Proving the ground-state spin of a dimer of face-sharing t₂g ions with two electrons as Hund's coupling varies

The cluster has six orbitals and two electrons, with model parameters in eV:
- ions A and B: orbitals a, e and e′ at ε = 0, with a raised by 0.3; U = 2.5, J = 0.5
Each atom has Σ εᵢnᵢ + U Σ nᵢ↑nᵢ↓, plus Kanamori's (U − 5J/2)nᵢnⱼ − 2J Sᵢ·Sⱼ + J(c†ᵢ↑c†ᵢ↓cⱼ↓cⱼ↑ + h.c.) for each pair of its orbitals. The hopping −t Σσ (c†ᵢσ cⱼσ + h.c.) has t = 0.8 for A(a)–B(a); t = −0.2 for A(e)–B(e) and A(e′)–B(e′).

Let H(λ) be this Hamiltonian with J multiplied by λ. E(S) is the finite model's lowest energy with two electrons and total spin S. Which spin is lowest at each point of 0.4 ≤ λ ≤ 1?

Lower bounds are rounded down, intervals where the spin is proved are rounded inwards, and those that contain a crossing outwards. Percentages come from the printed intervals.

Values on a grid prove nothing in between, but each E is a minimum of functions linear in λ, and so is concave. It therefore lies above the chord through any two lower bounds, between their points, and below the straight line ⟨H(λ)⟩ of any one trial state, whose slope is that state's energy of the J terms per unit λ. The lower bounds below come from verified Cholesky factorizations (the numbers of multiplets are 21 for S = 0 and 15 for S = 1; 0.04 s in all), and the lines from the lowest state at each point, rounded upwards.

λ | E(0) ≥ | line above E(0) | E(1) ≥ | line above E(1)
0.4 | −0.1881 | −0.1737 − 0.0357λ | −0.1294 | −0.0359 − 0.2334λ
0.65 | −0.1991 | −0.1652 − 0.0519λ | −0.1951 | −0.0031 − 0.2952λ
0.665 | −0.1999 | −0.1647 − 0.0527λ | −0.1996 | −0.0003 − 0.2995λ
1 | −0.2205 | −0.1504 − 0.07λ | −0.3181 | 0.0966 − 0.4145λ

The lines above E(0) from λ = 0.4 and 0.65 meet at λ ≈ 0.5247, at a height of −0.1924. The rival chord, under E(1), is at −0.1622 there and clears both ends too, so S = 0 on that whole interval. The points were chosen one at a time, each near the middle of a long stretch that was still open. Using every interval's chords and the lines from its two ends, they decide this much:

point added | proved | share of the range left open
0.4 and 1 | S = 0 on (0.4, 0.61); S = 1 on (0.728, 1) | 20%
0.65 | S = 0 on (0.4, 0.6628); S = 1 on (0.6677, 1) | 0.82%
0.665 | S = 0 on (0.4, 0.6654); S = 1 on (0.6669, 1) | 0.25%

The singlet and the triplet cross somewhere in 0.6654 ≤ λ ≤ 0.6669. At λ = 0.665 their lines' slopes are −0.0527 and −0.2995, so raising λ favours the triplet.